A moment hierarchy for spins 1/2 on a polyhedron of 6 quadrilaterals, 6 pentagons and 4 hexagons

All 25 sites have spin s = 1/2. H = Σ J Sᵢ·Sⱼ over 39 bonds:
J = 1 on the path 1–2–…–25, 1–4, 1–13, 2–15, 3–16, 4–7, 5–11, 6–9, 8–17, 8–25, 10–23, 12–22, 14–21, 16–19, 18–25, 20–24
It has 3.4×10⁷ states and 6 site symmetries. Enclose its ground-state energy E₀.

Bounds are rounded outwards (lower ones down, upper ones up). Gaps and percentages come from the printed bounds.

Luttinger–Tisza. As a matrix, J + diag(μ) ⪰ 0 for μ = 2.75 on {1,5,9,15,19,25}, 2.86 on {2,6,18}, 2.96 on {3,7,17}, 3.93 on {4,8,16}, 2.09 on {10,11,13,14,20,24}, 2.63 on {12,21,23} and 2.42 on {22}. Then H + ½Σ μSᵢ² is a sum of squares, and E₀ ≥ −½Σ μ s(s+1) = −½(6×2.75×0.75 + 3×2.86×0.75 + 3×2.96×0.75 + 3×3.93×0.75 + 6×2.09×0.75 + 3×2.63×0.75 + 2.42×0.75) ≥ −25.725. With s² instead, unentangled states have ⟨H⟩ ≥ −8.575.

Or split H into solvable pieces and their symmetry images, and add up the minima. S(A) sums the spins on the sites A:
  0.5 S₄·S(1,3,5,7) ≥ −0.5×(1/2)×(2 + 1) = −0.75; likewise S₈·S(7,9,17,25) and S₁₆·S(3,15,17,19)
  0.5 S₁·S(2,4,13) ≥ −0.5×(1/2)×(3/2 + 1) = −0.625 [6 images]
  0.5 S₂·S(1,3,15) ≥ −0.5×(1/2)×(3/2 + 1) = −0.625; likewise S₆·S(5,7,9) and S₁₈·S(17,19,25)
  0.5 S₃·S(2,4,16) ≥ −0.5×(1/2)×(3/2 + 1) = −0.625; likewise S₇·S(4,6,8) and S₁₇·S(8,16,18)
  0.5 S₁₀·S(9,11,23) ≥ −0.5×(1/2)×(3/2 + 1) = −0.625 [6 images]
  0.5 S₁₂·S(11,13,22) ≥ −0.5×(1/2)×(3/2 + 1) = −0.625; likewise S₂₁·S(14,20,22) and S₂₃·S(10,22,24)
  0.5 S₂₂·S(12,21,23) ≥ −0.5×(1/2)×(3/2 + 1) = −0.625
Pairs in several pieces get their full J: 2×0.5 = 1 on 1–2, 1–4, 1–13, 2–3, 3–4, 10–11, 10–23, 12–22 (and pairs equivalent by symmetry). So E₀ ≥ −3×0.75 − 6×0.625 − 3×0.625 − 3×0.625 − 6×0.625 − 3×0.625 − 0.625 = −16. Luttinger–Tisza's optimum would make 0.5 S₄·S(1,3,5,7) ≈ −1.47, below its minimum.

Singlets on 2–15, 3–4, 5–11, 6–7, 8–25, 9–10, 12–13, 14–21, 16–19, 17–18, 20–24, 22–23 give E₀ ≤ −12×0.75 = −9.

Matrix-product states of spin 1/2 keeping 10, 30, 100 and 300 multiplets (10 s) certify E₀ ≤ −12.938, −13.227, −13.279 and −13.280. From below, minimize ⟨H⟩ over moments that obey ⟨O†O⟩ ≥ 0 for O in a growing span of operators, and two commutator conditions that any ground state meets. Quadratics are Sᵢ·Sⱼ, Sᵢ×Sⱼ and the symmetric traceless tensors SᵢᵃSⱼᵇ. Gaps are relative to the best trial energy, −13.280:
  the identity and the 25 spins, which is Luttinger–Tisza with the best μ (60 moments, <0.1 s): E₀ ≥ −25.694, gap 93%
  + quadratics on the 39 bonds (406 moments, 0.1 s): E₀ ≥ −14.639, gap 10%
  + ⟨[H, Sᵢ·Sⱼ×Sₖ]⟩ = 0 on connected sites, where it needs no new moments (406 moments, 0.1 s): no equation qualifies yet, so no gain
  + ⟨[O†, [H, O]]⟩ ≥ 0 on bonds (425 moments, 0.2 s): E₀ ≥ −14.340, gap 8.0%
So −0.5736 ≤ E₀/25 ≤ −0.5312. Entanglement gains at least −8.575 + 13.28 = 4.705, and the enclosure's width, 1.06, is 23% of that.

The quadratics gain 11.055 in reaching −14.639. That bound barely changes without Sᵢ·Sⱼ, falls to −16.449 (16% of the gain lost) without Sᵢ×Sⱼ and barely changes without the tensors.

Uncertified mean ⟨Sᵢ·Sⱼ⟩ in the last relaxation (trial state in brackets), for 54 of the 300 pairs:
  distance 1: −0.380 (−0.307) on 6 pairs like 1–2, −0.355 (−0.338) on 6 pairs like 1–4, −0.366 (−0.453) on 6 pairs like 1–13, −0.428 (−0.464) on 3 pairs like 2–3, −0.356 (−0.319) on 6 pairs like 3–4, −0.334 (−0.025) on 3 pairs like 10–11, −0.375 (−0.411) on 6 pairs like 10–23
  distance 2: 0.234 (0.187) on 6 pairs like 1–3
  distance 3: −0.179 (−0.136) on 6 pairs like 1–6
  distance 4: 0.131 (0.063) on 6 pairs like 1–9
The pieces' gap of 20% arises as the trial state's unrounded correlations give 0.5 S₄·S(1,3,5,7) ≈ −0.66 against −0.75, 0.5 S₁·S(2,4,13) ≈ −0.55 against −0.625, 0.5 S₂·S(1,3,15) ≈ −0.54 against −0.625, 0.5 S₃·S(2,4,16) ≈ −0.55 against −0.625, 0.5 S₁₀·S(9,11,23) ≈ −0.44 against −0.625, 0.5 S₁₂·S(11,13,22) ≈ −0.55 against −0.625 and 0.5 S₂₂·S(12,21,23) ≈ −0.42 against −0.625.

With ⟨H⟩ at most the trial energy, quadratics and commutators certify that in any ground state ⟨Sᵢ·Sⱼ⟩, averaged over the 3 pairs like 10–11, is in [−0.671, 0.21], which leaves its sign open. Likewise S(S+1) ≤ 26.4, so the total spin is at most 9/2.